24 bosons on Haldane's sphere at 2l = 5 with Coulomb repulsion

N = 24 bosons share the 6 orbitals of one Landau level on a sphere, a finite shell with l = 5/2. That is one flux quantum below the value 2l = (1/3) N − 2 of the Read–Rezayi ν = 3 state. With n_m the number of pairs of angular momentum 2l − m (m even), and Haldane's pseudopotentials V_m as coefficients,
H = 1.0451 n₀ + 0.4322 n₂ + 0.3559 n₄.
These are the rounded values for 1/r (in units of e²/εℓ) in the n = 0 Landau level, with r the chord in magnetic lengths ℓ and radius √(5/2). There is no neutralizing background. Bound the ground-state energy E.

Bounds are rounded outwards (lower ones down, upper ones up), and the certificate's constant down. Gaps come from the printed numbers.

The 3 numbers n_m ≥ 0 sum to 276. Spread evenly over the pair states they give 204.89, the mean energy of all 118,755 states. The occupations 9 0 0 0 15 0 of the L_z orbitals give E ≤ 178.11. An unrestricted condensate (40 ms) gives E ≤ 180.36. The best vector in 2,649 occupation states (0.1 s) gives E ≤ 173.82. Gaps to the best upper bound are given as shares of the 31.07 gained below that mean.

Minimizing ⟨H⟩ over mean n_m, under conditions that every state obeys, bounds E from below. The rank-k density multipole has the square G_k = 24 + 2 Σ R_k(m) n_m ≥ 0, where the 6j symbol in R_k(m) = 6(−1)^m{5/2 5/2 5−m; 5/2 5/2 k} makes it a polynomial in x = (5 − m)(6 − m)/17.5 − 1: R₁ = x, R₂ = (105 x² + 6 x − 35)/64.
With G₁ alone, the minimum 163.82 has n₀ = 218/3 and n₂ = 610/3, where R₁ ≈ 0.714, −0.314 and G₁ = 0. Dually, with rounded multipliers, every V_m ≥ 0.6194 + 0.5959 R₁, and Σ R_k n_m ≥ −12, so E ≥ 276·0.6194 − 12·0.5959 ≥ 163.80.
With G₁ and G₂ alone, the minimum 171.97 has n₀ ≈ 89.81, n₂ = 466/3 and n₄ = 216/7, where R₂ ≈ 0.357, −0.414, 0.657 and G₁ = G₂ = 0. Dually, again with rounded multipliers, every V_m ≥ 0.6509 + 0.4638 R₁ + 0.1761 R₂, so E ≥ 276·0.6509 − 12·0.6399 ≥ 171.96.
Each row gives the bound, and the multipole that its minimum violates most, both from unrounded n_m.
conditions | E ≥ | gap | worst multipole | time
G_k, k ≤ 1 | 163.82 | 32% | G₂ = −93 | <1 ms
G_k, k ≤ 2 | 171.97 | 6.0% | all ≥ 0 | <1 ms
Onsager's choice, subtracting the potential's own multipole expansion, gives 165.31 (gap 27%).

A rounded certificate for the full linear program subtracts
0.232 G₁ + 0.088 G₂
from H, leaving the constant −7.68000 and pair energies ≥ 0.65081. So E ≥ 276·0.65081 − 7.68000 ≥ 171.94. The best trial state's excess of 1.88 over that sits, by unrounded values, in G₂ (98%), with the other 2% in smaller terms. The unrounded certificate, which isn't printed, proves the stronger 171.97.

In all, 171.97 ≤ E ≤ 173.82, with the lower bound from the unrounded certificate.

The mean n_m at each optimum, and the structure factor from all the unrounded n_m (uncertified):
m | x | spread evenly | linear program | best trial
0 | 0.71 | 144.57 | 89.81 | 93.67
2 | −0.31 | 92.00 | 155.33 | 144.52
4 | −0.89 | 39.43 | 30.86 | 37.81
G_k/24 for k = 1, …, 5, linear program: 0, 0, 5.95, 6.67, 4.39.
Best trial: 0.00, 0.87, 5.47, 6.18, 4.70.

Adding ⟨H⟩ ≤ 173.82 and extremizing each quantity proves that every ground state has 89.80 ≤ ⟨n₀⟩ ≤ 93.69, 144.48 ≤ ⟨n₂⟩ ≤ 155.34, 148.37 ≤ ⟨G₄⟩ ≤ 160.00 and G₁ ≤ 7.95. As L(L + 1) = 8.75 G₁, its angular momentum is L ≤ 7, out of a possible 60.